The three lowest ¹D levels of Be²⁺, with the nucleus screened at κ = 0.006

Two electrons move in continuous space around a fixed nucleus of charge 4. In atomic units,
H = p₁²/2 + p₂²/2 − 4exp(−0.006r₁)/r₁ − 4exp(−0.006r₂)/r₂ + 1/r₁₂.
The ¹D sector has L = 2, even parity and symmetry in the positions of 1 and 2. Its continuum starts at E∞, the screened 1s energy of Be³⁺. Enclose its lowest levels E₁ ≤ E₂ ≤ E₃, relative to the binding energies Bₖ = E∞ − Eₖ, taking the bound on E₄ from a homotopy.

Bounds and the final ranges are rounded outwards (lower ends down, upper ends up), but Ritz values along the path to the nearest. Gaps, shortfalls and margins come from the printed numbers, unless stated otherwise.

The start. Dropping 1/r₁₂ leaves H(0), two electrons in −4exp(−0.006r)/r. Counting nodes in interval arithmetic gives −7.976026974 ≤ E∞ ≤ −7.976026973. Every other orbital lies above −2.0, and twice that exceeds E∞, so below E∞ one electron stays in 1s. Screening raises a level by between 0 and 0.024:
orbital | Coulomb | screened ≥ | Coulomb + 0.024
3d | −0.88889 | −0.86509 | −0.86489
4d | −0.50000 | −0.47638 | −0.47600
5d | −0.32000 | −0.29662 | −0.29600
6d | −0.22222 | −0.19913 | −0.19822
7d | −0.16327 | −0.14049 | −0.13927
8d | −0.12500 | −0.10261 | −0.10100
9d | −0.09877 | −0.07678 | −0.07477
10d | −0.08000 | −0.05846 | −0.05600
11d | −0.06612 | −0.04507 | −0.04212
12d | −0.05556 | −0.03502 | −0.03156
13d | −0.04734 | −0.02734 | −0.02334
Adding E∞, the lowest ¹D levels of H(0) are at least −8.8412 (1s3d), −8.4525 (1s4d), −8.2727 (1s5d), −8.1752 (1s6d), −8.1166 (1s7d), −8.0787 (1s8d), −8.0529 (1s9d), −8.0345 (1s10d), −8.0211 (1s11d), −8.0111 (1s12d) and −8.0034 (1s13d).

The homotopy. H(t) = H(0) + t/r₁₂ increases with t, so a lower bound on a level holds for all later t. Each step picks a t at which level j is still under the known bound ρ on level j + 1, and bounds level j by Temple's inequality, Eⱼ ≥ ⟨H⟩ − σ²/(ρ − ⟨H⟩), for a function of 183 terms with variance σ². It starts from H(0)'s level 8, and rounds each bound down:
t | known | ⟨H(t)⟩ | σ² | new
0.375 | E₈ ≥ −8.0345 | −8.03534 | 7.14e-7 | E₇ ≥ −8.0362
0.725 | E₇ ≥ −8.0362 | −8.03775 | 2.02e-6 | E₆ ≥ −8.0391
1 | E₆ ≥ −8.0391 | −8.04549 | 3.36e-6 | E₅ ≥ −8.0461
1 | E₅ ≥ −8.0461 | −8.07718 | 3.71e-5 | E₄ ≥ −8.0784
So the index falls from 8 to 4, and that level's Ritz value at t = 1 is −8.0782.

The lowest Ritz values along the path, in the homotopy's space of 183 terms:
t | E₁ | E₂ | E₃ | E₄ | E₅
0 | −8.8411 | −8.4524 | −8.2726 | −8.1751 | −8.1165
0.25 | −8.7334 | −8.3918 | −8.2339 | −8.1483 | −8.0968
0.5 | −8.6328 | −8.3353 | −8.1977 | −8.1232 | −8.0784
0.75 | −8.5392 | −8.2826 | −8.1640 | −8.0998 | −8.0613
1 | −8.4525 | −8.2339 | −8.1329 | −8.0782 | −8.0455

Temple and Lehmann. Take the bound on E₄ as ρ = −8.0784. No level lies between E₃ and ρ, so (H − E₃)(H + 8.0784) ≥ 0. Any ψ with ⟨H⟩ < −8.0784 and variance σ² then gives E₃ ≥ ⟨H⟩ − σ²/(−8.0784 − ⟨H⟩). Temple's bound uses the third Rayleigh–Ritz function, and Lehmann's the function that maximizes the right-hand side, among
ψ = [w₂²P(Ω) + w₁w₂P(Ω − 2) + w₁²P(Ω − 4)] exp(−4r₁ − 0.46r₂) + [w₂²P(Ω − 2) + w₁w₂P(Ω − 3)] exp(−4r₁ − 4r₂) + (1 ↔ 2),
where wⱼ = xⱼ + iyⱼ, and each P(n) is any polynomial of degree n in r₁, r₂, r₁₂ (absent for n < 0). The table gives the Ritz upper bound, that function's variance, the two lower bounds, and the gap from Lehmann to Ritz.
Ω | terms | Ritz | σ² | Temple | Lehmann | gap/B₃ | seconds
1 | 4 | −0.26 | 21.5 | – | – | – | 0.06
2 | 12 | −8.115 | 0.00185 | −8.166 | −8.138 | 0.15 | 0.2
3 | 29 | −8.1283 | 0.00274 | −8.184 | −8.1339 | 0.036 | 0.5
4 | 59 | −8.1322 | 0.00121 | −8.155 | −8.1337 | 0.0096 | 1
5 | 107 | −8.13283 | 1.84e-4 | −8.1363 | −8.13320 | 0.0024 | 3
6 | 177 | −8.132877 | 1.85e-5 | −8.13322 | −8.132961 | 5.4e-4 | 6
Up to Ω = 1 the Ritz value exceeds −8.0784, so no lower bound is given. Interval arithmetic certifies −8.132961 ≤ E₃ ≤ −8.132877, and the upper bound gives the scale B₃ ≈ 0.1569.

A certificate of 10 terms:
ψ = (1 − 1.43r₂ − 0.0111r₁₂ + 0.371r₂² + 0.0031r₂r₁₂ − 0.0239r₂³ − 0.000191r₂²r₁₂ − 0.0000000848r₁r₂r₁₂) w₂² exp(−4r₁ − 0.46r₂) + (−7.2r₂ − 0.375r₁₂) w₂² exp(−4r₁ − 4r₂) + (1 ↔ 2)
has ⟨H⟩ ≈ −8.10007 and σ² ≈ 7.33e-4. Subtracting 7.33e-4/0.02167 gives E₃ ≥ −8.1339, which is 0.0065 B₃ short of the upper bound. Refitting without each term in turn, with unrounded coefficients, multiplies the shortfall by 1.0, 1.3, 1.0, 2.0, 1.0, 3.5, 1.1, 1.0, 1.1, 1.0.

Uncertified moments of three trial functions for E₃, where a cusp is the mean logarithmic slope of ψ at contact:
function | Ritz, Ω = 2 | Lehmann, Ω = 2 | Ritz, Ω = 6
⟨r₁⟩ = ⟨r₂⟩ | 8.024 | 8.018 | 5.947
⟨r₁₂⟩ | 15.68 | 15.67 | 11.53
⟨1/r₁₂⟩ | 0.07562 | 0.07092 | 0.1196
cusp in r₁ (Kato's value: −4) | −4.000 | −4.000 | −4.000

Level 2. The lower bound on E₃, rounded down, now serves as ρ = −8.133, with
ψ = [w₂²P(Ω) + w₁w₂P(Ω − 2) + w₁²P(Ω − 4)] exp(−4r₁ − 0.98r₂) + [w₂²P(Ω − 2) + w₁w₂P(Ω − 3)] exp(−4r₁ − 4r₂) + (1 ↔ 2).
Ω | terms | Ritz | σ² | Temple | Lehmann | gap/B₂ | seconds
1 | 4 | −8.177 | 0.0368 | −9.02 | −8.46 | 1.1 | 0.06
2 | 12 | −8.2283 | 0.00684 | −8.301 | −8.260 | 0.12 | 0.2
3 | 29 | −8.2334 | 0.00131 | −8.247 | −8.2379 | 0.017 | 0.5
4 | 59 | −8.23384 | 1.19e-4 | −8.2351 | −8.23426 | 0.0016 | 1
5 | 107 | −8.233862 | 8.76e-6 | −8.233949 | −8.233895 | 1.3e-4 | 2
6 | 177 | −8.2338628 | 5.28e-7 | −8.2338681 | −8.2338650 | 8.5e-6 | 5
So −8.2338650 ≤ E₂ ≤ −8.2338628, and the upper bound gives the scale B₂ ≈ 0.2578.

A certificate of 9 terms:
ψ = (1 + 0.0029r₁₂ − 0.067r₁r₂ + 0.067r₁r₁₂ − 0.016r₂³ + 0.0078r₁r₂² − 0.0078r₁r₁₂²) w₂² exp(−4r₁ − 0.98r₂) + (−0.37r₁ + 0.89r₁₂) w₂² exp(−4r₁ − 4r₂) + (1 ↔ 2)
has ⟨H⟩ ≈ −8.23275 and σ² ≈ 9.18e-4. Subtracting 9.18e-4/0.09975 gives E₂ ≥ −8.2420, which is 0.032 B₂ short of the upper bound. Refitted without each term in turn, the shortfall grows by factors of 17, 1.0, 1.5, 1.5, 28, 1.5, 1.5, 1.1, 1.6.

Where the slack in E₂ is. By quadrature, each range of the larger distance holds these shares of the Ritz function's probability and variance:
max(r₁, r₂) | probability at Ω = 5 | σ² at Ω = 2 | σ² at Ω = 5
below 0.1 | < 0.1% | < 0.1% | 0.2%
0.1 to 0.9 | 0.2% | 52.3% | 59.4%
0.9 to 7 | 45.9% | 41.0% | 34.4%
7 to 20 | 53.9% | 6.7% | 5.9%
above 20 | < 0.1% | < 0.1% | 0.1%

Level 1. The lower bound on E₂, rounded down, now serves as ρ = −8.234, with
ψ = [w₂²P(Ω) + w₁w₂P(Ω − 2) + w₁²P(Ω − 4)] exp(−4r₁ − 1.7r₂) + [w₂²P(Ω − 2) + w₁w₂P(Ω − 3)] exp(−4r₁ − 4r₂) + (1 ↔ 2).
Ω | terms | Ritz | σ² | Temple | Lehmann | gap/B₁ | seconds
0 | 1 | −8.20 | 0.324 | – | – | – | 0.03
1 | 4 | −8.405 | 0.0655 | −8.79 | −8.61 | 0.43 | 0.05
2 | 12 | −8.445 | 0.0209 | −8.545 | −8.464 | 0.040 | 0.2
3 | 29 | −8.4516 | 0.00390 | −8.470 | −8.4535 | 0.0040 | 0.5
4 | 59 | −8.45242 | 4.89e-4 | −8.4547 | −8.45257 | 3.1e-4 | 1
5 | 107 | −8.452487 | 4.42e-5 | −8.45269 | −8.452499 | 2.5e-5 | 3
6 | 177 | −8.45249239 | 3.31e-6 | −8.452508 | −8.45249324 | 1.8e-6 | 4
Up to Ω = 0 the Ritz value exceeds −8.234, so no lower bound is given. At Ω = 2, by the unrounded values, Lehmann gives up about 0.0061 in ⟨H⟩ to cut σ² from 0.0209 to 0.00500. So −8.45249324 ≤ E₁ ≤ −8.45249239, and the upper bound gives the scale B₁ ≈ 0.4765.

A certificate of 8 terms:
ψ = (r₂ − 0.28r₂² − 0.072r₁r₂ + 0.0095r₂r₁₂ + 0.071r₁r₁₂ + 0.11r₂³) w₂² exp(−4r₁ − 1.7r₂) + (0.41 + 0.33r₁₂) w₂² exp(−4r₁ − 4r₂) + (1 ↔ 2)
has ⟨H⟩ ≈ −8.44911 and σ² ≈ 0.00184. Subtracting 0.00184/0.21511 gives E₁ ≥ −8.4577, which is 0.011 B₁ short of the upper bound. Refitted without each term in turn, the shortfall grows by factors of 24, 3.4, 1.8, 1.2, 1.8, 8.6, 2.8, 1.6.

What mattered for E₁. With the space at Ω = 5 restricted in one way at a time, the unrounded bounds lie this far from the unrounded Ritz value at Ω = 6, in units of B₁:
restriction | terms | Ritz above | Lehmann below
full space | 107 | 9.9e-6 | 1.3e-5
without exp(−4r₁ − 4r₂) | 80 | 9.2e-5 | 1.5e-4
no r₁₂ in P | 48 | 4.0e-4 | 0.018
even powers of r₁₂ in P | 68 | 4.0e-5 | 0.0063
P linear in r₁₂ | 78 | 1.6e-5 | 0.0012
P quadratic in r₁₂ | 95 | 1.0e-5 | 9.5e-5
only the factor w₂² | 76 | 5.1e-5 | 0.0017

What the starting level buys:
start at t = 0 | steps in t | E₄ ≥ | margin over E₃'s upper bound, in B₃
E₄ ≥ −8.1752 | none | −8.1752 | too low
E₅ ≥ −8.1166 | 0.55 | −8.1206 | 0.078
E₆ ≥ −8.0787 | 0.475, 0.93 | −8.0863 | 0.30
E₇ ≥ −8.0529 | 0.42, 0.815, 1 | −8.0786 | 0.35
E₈ ≥ −8.0345 | 0.375, 0.725, 1, 1 | −8.0784 | 0.35
E₉ ≥ −8.0211 | 0.335, 0.65, 0.96, 1, 1 | −8.0784 | 0.35
E₁₀ ≥ −8.0111 | 0.305, 0.585, 0.86, 1, 1, 1 | −8.0784 | 0.35
E₁₁ ≥ −8.0034 | 0.275, 0.53, 0.78, 1, 1, 1, 1 | −8.0784 | 0.35

What follows. One unit of energy is about 27.211 eV, and the approximate values come from the lower ends. The last 2 columns show how far each lower bound falls short of the best upper one, divided by that level's scale.
k | Bₖ | ≈ Bₖ in eV | H(0) | Lehmann
1 | 0.47646541 to 0.47646627 | 13.0 | 0.82 | 1.8e-6
2 | 0.2578358 to 0.2578381 | 7.02 | 0.85 | 8.5e-6
3 | 0.156850 to 0.156935 | 4.27 | 0.89 | 5.4e-4
The fourth ¹D level is bound by at most 0.11.